CH₃⁸⁺ as a long rectangle: a lower bound from the local energy of a combination of Slater functions

An electron moves around these fixed nuclei, with positions (x, y, z) in bohr:
  1: charge 6 at (0.004, 0.002, 0)
  2: charge 1 at (0.004, −0.198, 0)
  3: charge 1 at (−0.396, 0.002, 0)
  4: charge 1 at (−0.396, −0.198, 0)
E is the ground-state energy. In atomic units, without the constant repulsion between the nuclei, H = −∇²/2 + V, where V is the sum over the nuclei of −(charge)/(distance from the nucleus). Write Δ for ∇².
A variational calculation with many Gaussians gives E ≈ −26.989 (computed). The task is to prove a lower bound without a basis set.

Terms that are alike share a coefficient, and are written as sums:
  Σ is over all the nuclei
  Σ_A is over nucleus 1
  Σ_C is over nucleus 3
  Σ_D is over nucleus 4
  Σ_K is over the pair (1, 2), 0.20 apart
  Σ_L is over the pair (3, 4), 0.20 apart
  Σ_M is over the pair (1, 3), 0.40 apart
  Σ_N is over the pair (2, 4), 0.40 apart
  Σ_O is over the pair (1, 4), 0.45 apart
  Σ_P is over the pair (2, 3), 0.45 apart
Inside a sum, a is the electron's distance from the first nucleus and b from the second. So |∇a| = 1 and Δa = 2/a, and c = ∇a·∇b is the cosine of the angle between the directions to the two nuclei. Also r² = x² + y² + z².

For a positive function P, which may have cusps but no kink across a surface, the local energy of φ = P is
  W = Hφ/φ = V − ΔP/(2P).
For any state ψ, integration by parts gives ⟨ψ|H − W|ψ⟩ = ∫|∇ψ − ψ∇φ/φ|²/2 ≥ 0, so E ≥ inf W (Barta's inequality). If P is a linear combination of fixed functions, W ≥ a given bound is one linear constraint on the coefficients for each point, so the best bound comes from linear programs, and needs no integrals. Only a few constraints are active. Adding a multiple of f to P changes W at the rate ((V − W)f − Δf/2)/P. The sum of these rates, weighted by the active constraints' Lagrange multipliers, is the rate at which the best bound starts to change, so it gives the coefficient's sign. The exception is an f that outgrows P far away, as a negative coefficient would then make P negative. Limits are for ε → 0⁺. Where W diverges, the constraint is that its leading coefficient is not negative, and the rates are those of that coefficient. The rates use the printed coefficients. Multipliers and optimized values are only computed. The multipliers add up to 1, apart from those where W diverges, and negligible ones are left out. “Proved” means that P > 0 and W ≥ the bound were verified for all configurations by interval arithmetic on boxes, with 1/r as a coordinate far away, and with each pole bounded through its coefficient. Proved bounds are rounded down, and the gaps and their percentages come from the bounds and E as printed.

Far away, W tends to −k²/2 if P falls off as exp(−kr), so the bound can only approach E if k ≤ √(−2E) ≈ 7.35. Start with equal orbitals on all the nuclei, P = Σ(exp(−6.4a)). At a nucleus, W has a pole with coefficient 6.4/P minus the charge. For one nucleus of each kind:
  nucleus 1: P ≈ 1.412, coefficient −1.467
  nucleus 2: P ≈ 1.412, coefficient 3.533
  nucleus 3: P ≈ 1.412, coefficient 3.533
  nucleus 4: P ≈ 1.412, coefficient 3.533
A negative pole leaves W unbounded below, so this gives no bound.

Each new term comes from a scan of simple ones, with exponents and constants sized from the variational calculation. Every candidate in turn is added, with all the coefficients roughly optimized, and is set aside if that fails or makes them very large. One of the rest is picked by how close its bound comes to the computed E, with a penalty for a long formula. The other candidates shown are sampled afterwards, favouring those that gain, but leaving out any that beat it or nearly tie. Pairs of the candidates shown are tried too, though some may be skipped. A pair is kept only if it looks clearly better than those tried that include the term picked and have no tiny coefficient. The search also tries dropping a term that it added earlier. These tries are reported only when they are adopted.

Round 1. About 200 candidates are tried for a term βf, including these:
  f = Σ_L(exp(−3.2a − 6.4b)), Δf = Σ_L((−6.4/a − 12.8/b + 10.24(5 + 4c)) exp(−3.2a − 6.4b)).
  f = Σ_O(exp(−6.4a − 3.2b)), Δf = Σ_O((−12.8/a − 6.4/b + 10.24(5 + 4c)) exp(−6.4a − 3.2b)).
  f = Σ_A(exp(−6.4a)), Δf = Σ_A((40.96 − 12.8/a) exp(−6.4a)).
  f = Σ_O(exp(−6.4a)/(0.5 + b)), Δf = Σ_O((−12.8/(a(0.5 + b)) + 40.96/(0.5 + b) − 2/(b(0.5 + b)²) + 12.8c/(0.5 + b)² + 2/(0.5 + b)³) exp(−6.4a)).
  f = Σ_D(a² exp(−6.4a)), Δf = Σ_D((6 − 38.4a + 40.96a²) exp(−6.4a)). It outgrows P far away, so β ≥ 0.
With all the coefficients optimized again:
  f | best β | bound
  Σ_L(exp(−3.2a − 6.4b)) | no bound
  Σ_O(exp(−6.4a − 3.2b)) | 35 | −43
  Σ_A(exp(−6.4a)) | 9.1 | −33
  Σ_O(exp(−6.4a)/(0.5 + b)) | 9.8 | −31
  Σ_D(a² exp(−6.4a)) | no bound
Keep Σ_O(exp(−6.4a)/(0.5 + b)), so that P = Σ(exp(−6.4a)) + β Σ_O(exp(−6.4a)/(0.5 + b)).
With β = 10, E ≥ −31.5 is proved, which leaves a gap of 4.5 to the computed E.
At the optimum, the active constraint is:
  (1) (0.07, −0.1, 0), 0.12 from nuclei 1 and 2: multiplier 1

Round 2. About 200 candidates are tried for a term γf, including these:
  f = Σ_N(ab exp(−5a − 5b)), Δf = Σ_N((2a/b + 2b/a − 10a(2 + c) − 10b(2 + c) + 2c + 50ab(1 + c)) exp(−5a − 5b)).
  f = Σ_L(b² exp(−6.4a)), Δf = Σ_L((6 − 12.8b²/a + 40.96b² − 25.6bc) exp(−6.4a)). It outgrows P far away, so γ ≥ 0.
  f = Σ_N(exp(−3.2a − 6.4b)), Δf = Σ_N((−6.4/a − 12.8/b + 10.24(5 + 4c)) exp(−3.2a − 6.4b)).
  f = Σ_K(exp(−6.4a)/(0.5 + b)), Δf = Σ_K((−12.8/(a(0.5 + b)) + 40.96/(0.5 + b) − 2/(b(0.5 + b)²) + 12.8c/(0.5 + b)² + 2/(0.5 + b)³) exp(−6.4a)).
With all the coefficients optimized again:
  f | rate at (1) | best γ | bound
  Σ_N(ab exp(−5a − 5b)) | −0.0095 | −31 | −31.2
  Σ_L(b² exp(−6.4a)) | −0.049 | no gain (meaning under about 1% of what is left to gain)
  Σ_N(exp(−3.2a − 6.4b)) | −0.17 | −2.9 | −30.9
  Σ_K(exp(−6.4a)/(0.5 + b)) | 2.2 | 8.5 | −29.6
Keep Σ_K(exp(−6.4a)/(0.5 + b)), so that P = Σ(exp(−6.4a)) + β Σ_O(exp(−6.4a)/(0.5 + b)) + γ Σ_K(exp(−6.4a)/(0.5 + b)).
With γ = 8 and β = 20, E ≥ −29.6 is proved, which leaves a gap of 2.6.
At the optimum, the active constraints are:
  (1) (0.12, 0.11, 0), 0.16 from nucleus 1: multiplier 0.93
  (2) (−0.3, 0.1, 0), 0.14 from nucleus 3: multiplier 0.07

Round 3. So far k = 6.4. Try other values in P = Σ(exp(−ka)) + β Σ_O(exp(−ka)/(0.5 + b)) + γ Σ_K(exp(−ka)/(0.5 + b)), optimizing the coefficients for each:
  k = 5.2: no bound
  k = 5.8: no bound
  k = 6.3: −29.54
  k = 6.4: −29.58
  k = 6.9: −30.85
  k = 7.3: −32.23
Keep k = 6.3, so that P = Σ(exp(−6.3a)) + β Σ_O(exp(−6.3a)/(0.5 + b)) + γ Σ_K(exp(−6.3a)/(0.5 + b)).
With γ = 9 and β = 20, E ≥ −29.6 is proved, which leaves a gap of 2.6.
At the optimum, the active constraints are:
  (1) (0.09, 0.1, 0), 0.13 from nucleus 1: multiplier 0.93
  (2) (−0.31, 0.06, 0), 0.10 from nucleus 3: multiplier 0.07

Round 4. About 200 candidates are tried for a term δf, including these:
  f = Σ_O(exp(−6.3a − 3.15b)), Δf = Σ_O((−12.6/a − 6.3/b + 9.9225(5 + 4c)) exp(−6.3a − 3.15b)).
  f = Σ_L(exp(−3.15a − 3.15b)/(a + b)), Δf = Σ_L((−6.3/(a(a + b)) − 6.3/(b(a + b)) + 19.845(1 + c)/(a + b) − 2/(a(a + b)²) − 2/(b(a + b)²) + 12.6(1 + c)/(a + b)² + 4(1 + c)/(a + b)³) exp(−3.15a − 3.15b)).
  f = Σ_P(exp(−6.3a)/(0.2 + b)), Δf = Σ_P((−12.6/(a(0.2 + b)) + 39.69/(0.2 + b) − 2/(b(0.2 + b)²) + 12.6c/(0.2 + b)² + 2/(0.2 + b)³) exp(−6.3a)).
  f = Σ_N((a + b) exp(−3.15a − 3.15b)), Δf = Σ_N((2/a − 6.3(a + b)/a + 2/b − 6.3(a + b)/b − 12.6(1 + c) + 19.845(1 + c)(a + b)) exp(−3.15a − 3.15b)). It outgrows P far away, so δ ≥ 0.
  f = Σ_K(exp(−6.3b)/(0.2 + a)), Δf = Σ_K((−12.6/(b(0.2 + a)) + 39.69/(0.2 + a) − 2/(a(0.2 + a)²) + 12.6c/(0.2 + a)² + 2/(0.2 + a)³) exp(−6.3b)).
With all the coefficients optimized again:
  f | rates at (1), (2) | weighted sum | best δ | bound
  Σ_O(exp(−6.3a − 3.15b)) | −0.071, 0.041 | −0.063 | −12 | −28.49
  Σ_L(exp(−3.15a − 3.15b)/(a + b)) | −0.10, −0.15 | −0.10 | no gain
  Σ_P(exp(−6.3a)/(0.2 + b)) | −0.39, 0.77 | −0.31 | −0.31 | −29.47
  Σ_N((a + b) exp(−3.15a − 3.15b)) | −0.073, 0.060 | −0.064 | no gain
  Σ_K(exp(−6.3b)/(0.2 + a)) | −0.82, −0.46 | −0.79 | −0.40 | −29.09
Keep Σ_O(exp(−6.3a − 3.15b)), so that P = Σ(exp(−6.3a)) + β Σ_O(exp(−6.3a)/(0.5 + b)) + γ Σ_K(exp(−6.3a)/(0.5 + b)) + δ Σ_O(exp(−6.3a − 3.15b)).
With δ = −12, γ = 2 and β = 15.7, E ≥ −28.52 is proved, which leaves a gap of 1.5.
At the optimum, the active constraints are:
  (1) (0.14, −0.09, 0), 0.16 from nucleus 1: multiplier 0.56
  (2) (−0.25, 0.06, 0), 0.16 from nucleus 3: multiplier 0.44

Round 5. About 200 candidates are tried for a term ηf, including these:
  f = Σ_M(exp(−6.3a − 3.15b)), Δf = Σ_M((−12.6/a − 6.3/b + 9.9225(5 + 4c)) exp(−6.3a − 3.15b)).
  f = Σ_P((b² − a²) exp(−10b)), Δf = Σ_P((20a²/b − 60b − 100a² + 40ac + 100b²) exp(−10b)).
  f = Σ_O((a − b)² exp(−3.15a − 3.15b)), Δf = Σ_O((4(a − b)/a − 6.3(a − b)²/a − 4(a − b)/b − 6.3(a − b)²/b + 4(1 − c) + 19.845(1 + c)(a − b)²) exp(−3.15a − 3.15b)).
  f = Σ_P((a² − b²) exp(−20a)), Δf = Σ_P((−120a + 40b²/a + 400a² − 400b² + 80bc) exp(−20a)).
With all the coefficients optimized again:
  f | rates at (1), (2) | weighted sum | best η | bound
  Σ_M(exp(−6.3a − 3.15b)) | −0.16, 0.81 | 0.27 | 0.86 | −28.29
  Σ_P((b² − a²) exp(−10b)) | −0.0030, 0.26 | 0.11 | 1.9 | −28.28
  Σ_O((a − b)² exp(−3.15a − 3.15b)) | 0.021, −0.10 | −0.032 | −13 | −28.13
  Σ_P((a² − b²) exp(−20a)) | 0.095, 0.00013 | 0.053 | 0.53 | −28.47
Keep Σ_O((a − b)² exp(−3.15a − 3.15b)), so that P = Σ(exp(−6.3a)) + β Σ_O(exp(−6.3a)/(0.5 + b)) + γ Σ_K(exp(−6.3a)/(0.5 + b)) + δ Σ_O(exp(−6.3a − 3.15b)) + η Σ_O((a − b)² exp(−3.15a − 3.15b)).
With η = −12.7, δ = −18, γ = 2.7 and β = 18, E ≥ −28.17 is proved, which leaves a gap of 1.2.
At the optimum, the active constraints are:
  (1) (0.14, −0.08, 0), 0.16 from nucleus 1: multiplier 0.37
  (2) (−0.24, 0.04, 0), 0.16 from nucleus 3: multiplier 0.34
  (3) (0.1, 0.04, 0), 0.10 from nucleus 1: multiplier 0.27
  (4) (−0.36, −0.27, 0), 0.080 from nucleus 4: multiplier 0.02

Round 6. About 200 candidates are tried for a term ζf, including these:
  f = Σ_L(exp(−3.15a − 3.15b)/(a + b)).
  f = Σ_M((b − a) exp(−6.3b)), Δf = Σ_M((−2/a + 2/b − 12.6(b − a)/b + 12.6(c − 1) + 39.69(b − a)) exp(−6.3b)).
  f = Σ_P(exp(−6.3a)/(0.5 + b)), Δf = Σ_P((−12.6/(a(0.5 + b)) + 39.69/(0.5 + b) − 2/(b(0.5 + b)²) + 12.6c/(0.5 + b)² + 2/(0.5 + b)³) exp(−6.3a)).
  f = Σ_K(ab exp(−3.15a − 3.15b)), Δf = Σ_K((2a/b + 2b/a − 6.3a(2 + c) − 6.3b(2 + c) + 2c + 19.845ab(1 + c)) exp(−3.15a − 3.15b)). It outgrows P far away, so ζ ≥ 0.
With all the coefficients optimized again:
  f | rates at (1), (2), (3), (4) | weighted sum | best ζ | bound
  Σ_L(exp(−3.15a − 3.15b)/(a + b)) | −0.16, −1.8, −0.21, 3.8 | −0.65 | no gain
  Σ_M((b − a) exp(−6.3b)) | −0.025, 0.68, −0.044, 0.19 | 0.21 | 1.1 | −27.91
  Σ_P(exp(−6.3a)/(0.5 + b)) | −0.29, 0.074, −0.72, −0.30 | −0.28 | −0.21 | −28.07
  Σ_K(ab exp(−3.15a − 3.15b)) | −0.037, 0.0011, −0.066, 0.033 | −0.030 | no gain
Keep Σ_M((b − a) exp(−6.3b)), so that P = Σ(exp(−6.3a)) + β Σ_O(exp(−6.3a)/(0.5 + b)) + γ Σ_K(exp(−6.3a)/(0.5 + b)) + δ Σ_O(exp(−6.3a − 3.15b)) + η Σ_O((a − b)² exp(−3.15a − 3.15b)) + ζ Σ_M((b − a) exp(−6.3b)).
With ζ = 1.1, η = −11.5, δ = −18.7, γ = 2.6 and β = 17, E ≥ −27.93 is proved, which leaves a gap of 0.94.
At the optimum, the active constraints are:
  (1) (0.1, 0.05, 0), 0.11 from nucleus 1: multiplier 0.42
  (2) (0.15, −0.08, 0), 0.17 from nucleus 1: multiplier 0.31
  (3) (−0.23, −0.01, 0), 0.17 from nucleus 3: multiplier 0.2
  (4) (−0.13, −0.15, 0), 0.14 from nucleus 2: multiplier 0.04
  (5) (−0.38, −0.1, 0), 0.099 from nucleus 4: multiplier 0.03
  (6) (ε − 0.396, 0.002, 0), on nucleus 3: the coefficient of 1/ε in W, multiplier 0.044

Round 7. About 200 candidates are tried for a term κf, including these:
  f = Σ_N(exp(−5.04a − 1.26b)), Δf = Σ_N((−10.08/a − 2.52/b + 1.5876(17 + 8c)) exp(−5.04a − 1.26b)).
  f = Σ_O(ab exp(−10a − 10b)), Δf = Σ_O((2a/b + 2b/a − 20a(2 + c) − 20b(2 + c) + 2c + 200ab(1 + c)) exp(−10a − 10b)).
  f = Σ_P(exp(−3.15a − 3.15b)), Δf = Σ_P((−6.3/a − 6.3/b + 19.845(1 + c)) exp(−3.15a − 3.15b)).
  f = Σ_M(a² exp(−6.3b)), Δf = Σ_M((6 − 12.6a²/b + 39.69a² − 25.2ac) exp(−6.3b)). It outgrows P far away, so κ ≥ 0.
  f = Σ_C(a exp(−6.3a)), Δf = Σ_C((2/a − 25.2 + 39.69a) exp(−6.3a)). It outgrows P far away, so κ ≥ 0.
  f = Σ_O(exp(−6.3a)/(0.2 + b)), Δf = Σ_O((−12.6/(a(0.2 + b)) + 39.69/(0.2 + b) − 2/(b(0.2 + b)²) + 12.6c/(0.2 + b)² + 2/(0.2 + b)³) exp(−6.3a)).
  f = Σ_P(exp(−6.3b)/(0.2 + a)), Δf = Σ_P((−12.6/(b(0.2 + a)) + 39.69/(0.2 + a) − 2/(a(0.2 + a)²) + 12.6c/(0.2 + a)² + 2/(0.2 + a)³) exp(−6.3b)).
With all the coefficients optimized again:
  f | rates at (1), (2), (3), (4), (5), (6) | weighted sum | best κ | bound
  Σ_N(exp(−5.04a − 1.26b)) | −0.48, −0.21, −0.079, 0.94, 0.095, −0.038 | −0.24 | no gain
  Σ_O(ab exp(−10a − 10b)) | −0.000080, −0.00026, 0.0041, 0.0035, 0.0041, −0.000092 | 0.00096 | 350 | −27.76
  Σ_P(exp(−3.15a − 3.15b)) | −0.33, −0.17, 0.78, 0.66, 2.1, 0.22 | 0.064 | 0.90 | −27.90
  Σ_M(a² exp(−6.3b)) | −0.011, −0.0085, −0.40, −0.099, 0.58, 0.37 | −0.058 | no gain
  Σ_C(a exp(−6.3a)) | −0.084, −0.046, 0.10, −0.037, −0.027, −0.44 | −0.051 | no gain
  Σ_O(exp(−6.3a)/(0.2 + b)) | −0.34, −0.34, 1.0, 0.92, 2.1, −0.093 | 0.048 | 1.9 | −27.87
  Σ_P(exp(−6.3b)/(0.2 + a)) | −0.48, −0.37, 2.9, 1.1, 14, 3.5 | 0.88 | 0.26 | −27.86
Keep Σ_O(ab exp(−10a − 10b)), so that P = Σ(exp(−6.3a)) + β Σ_O(exp(−6.3a)/(0.5 + b)) + γ Σ_K(exp(−6.3a)/(0.5 + b)) + δ Σ_O(exp(−6.3a − 3.15b)) + η Σ_O((a − b)² exp(−3.15a − 3.15b)) + ζ Σ_M((b − a) exp(−6.3b)) + κ Σ_O(ab exp(−10a − 10b)).
With κ = 350, ζ = 1.15, η = −7, δ = −18, γ = 2.8 and β = 15.6, E ≥ −27.78 is proved, which leaves a gap of 0.79.

Round 8. About 190 candidates are tried for a term νf, including these:
  f = Σ_N(exp(−6.3a)/(0.2 + b)), Δf = Σ_N((−12.6/(a(0.2 + b)) + 39.69/(0.2 + b) − 2/(b(0.2 + b)²) + 12.6c/(0.2 + b)² + 2/(0.2 + b)³) exp(−6.3a)).
  f = Σ_D(exp(−10a)), Δf = Σ_D((100 − 20/a) exp(−10a)).
  f = Σ_L((b² − a²) exp(−20b)), Δf = Σ_L((40a²/b − 120b − 400a² + 80ac + 400b²) exp(−20b)).
  f = Σ_C(exp(−20a)), Δf = Σ_C((400 − 40/a) exp(−20a)).
  f = Σ_M(b exp(−6.3a)), Δf = Σ_M((2/b − 12.6b/a + 39.69b − 12.6c) exp(−6.3a)). It outgrows P far away, so ν ≥ 0.
  f = Σ_K(exp(−10a − 10b)), Δf = Σ_K((−20/a − 20/b + 200 + 200c) exp(−10a − 10b)).
With all the coefficients optimized again:
  f | best ν | bound
  Σ_N(exp(−6.3a)/(0.2 + b)) | no gain
  Σ_D(exp(−10a)) | 0.53 | −27.70
  Σ_L((b² − a²) exp(−20b)) | no gain
  Σ_C(exp(−20a)) | 0.073 | −27.74
  Σ_M(b exp(−6.3a)) | no gain
  Σ_K(exp(−10a − 10b)) | −0.87 | −27.63
Keep Σ_K(exp(−10a − 10b)), so that P = Σ(exp(−6.3a)) + β Σ_O(exp(−6.3a)/(0.5 + b)) + γ Σ_K(exp(−6.3a)/(0.5 + b)) + δ Σ_O(exp(−6.3a − 3.15b)) + η Σ_O((a − b)² exp(−3.15a − 3.15b)) + ζ Σ_M((b − a) exp(−6.3b)) + κ Σ_O(ab exp(−10a − 10b)) + ν Σ_K(exp(−10a − 10b)).
With ν = −0.9, κ = 300, ζ = 1.13, η = −8, δ = −18, γ = 2.92 and β = 16.1, E ≥ −27.66 is proved, which leaves a gap of 0.67.

In all, P = Σ(exp(−6.3a)) + 16.1 Σ_O(exp(−6.3a)/(0.5 + b)) + 2.92 Σ_K(exp(−6.3a)/(0.5 + b)) − 18 Σ_O(exp(−6.3a − 3.15b)) − 8 Σ_O((a − b)² exp(−3.15a − 3.15b)) + 1.13 Σ_M((b − a) exp(−6.3b)) + 300 Σ_O(ab exp(−10a − 10b)) − 0.9 Σ_K(exp(−10a − 10b))
gives E ≥ −27.66. The gap is 2.5% of the binding energy, −E.